Ground-state phase diagram of the 4-state Potts model on the Cairo pentagonal lattice

The infinite Cairo pentagonal lattice has sites (0,0), (4,4) of type A and (1,−3), (−3,−1), (3,1), (−1,3) of type B, repeated with periods (8,0) and (0,8), with metric R² = x² + y². Each site has one of 4 colours s, and H = Σ J δ(sᵢ, sⱼ), counting each pair once, with couplings labelled by symmetry class.

class | R² | example | pairs per site
1 | 8 | (5,−1) to (3,1), B–B | 1/3
2 | 10 | (0,0) to (3,1), A–B | 4/3
3 | 20 | (3,1) to (−1,3), B–B | 4/3

Bound the ground-state energy per site, E₀, for all real J₁, J₂ and J₃.

With spatial averages P = ⟨δ(sᵢ, sⱼ)⟩, the energy per site is E = (1/3)J₁P₁ + (4/3)J₂P₂ + (4/3)J₃P₃. An inequality that holds in every state of a small cluster can be averaged over all the cluster's symmetry images. That makes it a linear constraint on these moments in any configuration, periodic or not. Below, a, b, c, … are the values on a cluster's sites, in order, and brackets give the classes of their pairs.

On the right triangle a (0,0), b (3,1), c (−1,3) [ab, ac in class 2; bc in 3], weights −1, 1, 1 give ⟨Σ N²⟩ = 3 − 4P₂ + 2P₃ ≥ 1, or L₁ = 1 − 2P₂ + P₃ ≥ 0. Here N is the total weight of the sites of one colour, and 4 integers with a given sum have the least Σ N² when as equal as possible.
On the triangle a (3,1), b (−1,3), c (1,5) [bc in 1; ab, ac in 3], weights −1, 1, 1 give ⟨Σ N²⟩ = 3 + 2P₁ − 4P₃ ≥ 1, or L₂ = 1 + P₁ − 2P₃ ≥ 0.

These, with the obvious P₁ ≥ 0, 1 − P₁ ≥ 0, P₂ ≥ 0 and P₃ ≥ 0, enclose a polytope with 8 vertices. As E is linear, its least value at a vertex bounds E₀ from below.

vertex | k with Lₖ = 0 | P₁ | P₂ | P₃ | E
I | 1, 2 | 1 | 1 | 1 | (J₁ + 4J₂ + 4J₃)/3
II | 1 | 1 | 1/2 | 0 | (J₁ + 2J₂)/3
III | 2 | 1 | 0 | 1 | (J₁ + 4J₃)/3
IV | – | 1 | 0 | 0 | J₁/3
V | 2 | 0 | 0 | 1/2 | 2J₃/3
VI | 1, 2 | 0 | 3/4 | 1/2 | (3J₂ + 2J₃)/3
VII | 1 | 0 | 1/2 | 0 | 2J₂/3
VIII | – | 0 | 0 | 0 | 0

Periodic structures realize these:
I: colour 1 everywhere.
II: colour 1 where x − y ≡ 2 mod 4; otherwise colour 2 (6-site cell).
III: colour 1 where x ≡ 0 mod 8; colour 2 for 4; otherwise colour 3 (6-site cell).
IV: colour 1 where x ≡ 0 mod 8; colour 2 for 4; colour 3 for 1, 7; otherwise colour 4 (6-site cell).
V: colour 1 where x ≡ 4 mod 8; colour 2 for 0; colour 3 for 5, 7; otherwise colour 4 (6-site cell).
VI: colour 1 at (−3,−1), (0,0), (3,1), (−1,3), (7,3), (4,4); otherwise colour 2, with periods (8,8), (8,−8) (12-site cell).
VII: colour 1 at (−1,3), (7,3); colour 2 at (1,−3), (1,5); colour 3 at (−3,−1), (0,0), (3,1), (4,4); otherwise colour 4, with periods (8,8), (8,−8) (12-site cell).
VIII: colour 1 at (7,3), (1,5); colour 2 at (−3,−1), (3,1), (−4,4); colour 3 at (5,−1), (0,0), (−5,1); otherwise colour 4, with periods (8,8), (8,−8) (12-site cell).

As all 8 are realized, the bound is always exact. A realized vertex is a ground state wherever no adjacent vertex (in brackets) is lower, for example:
II: J₂ + 2J₃ ≥ 0 (I), J₂ ≤ 0 (IV), J₁ ≤ 0 (VII).
III: J₂ ≥ 0 (I), J₃ ≤ 0 (IV), J₁ + 2J₃ ≤ 0 (V).
IV: J₂ ≥ 0 (II), J₃ ≥ 0 (III), J₁ ≤ 0 (VIII).
V: J₁ + 2J₃ ≥ 0 (III), J₂ ≥ 0 (VI), J₃ ≤ 0 (VIII).
VI: J₁ + J₂ + 2J₃ ≥ 0 (I), J₂ ≤ 0 (V), J₂ + 2J₃ ≤ 0 (VII).
VII: J₁ ≥ 0 (II), J₂ + 2J₃ ≥ 0 (VI), J₂ ≤ 0 (VIII).
VIII: J₁ ≥ 0 (IV), J₃ ≥ 0 (V), J₂ ≥ 0 (VII).

The last table starts from the box in which each moment has its own range, and admits the Lₖ by cluster size. It counts the region's vertices and those that a structure realizes. The searches whose results were kept took under 0.01 s, with candidate clusters and inequalities already listed.

inequalities | vertices | realized | relative volume
none | 8 | 4 | 1.92
up to 3 sites | 8 | 8 | 1.00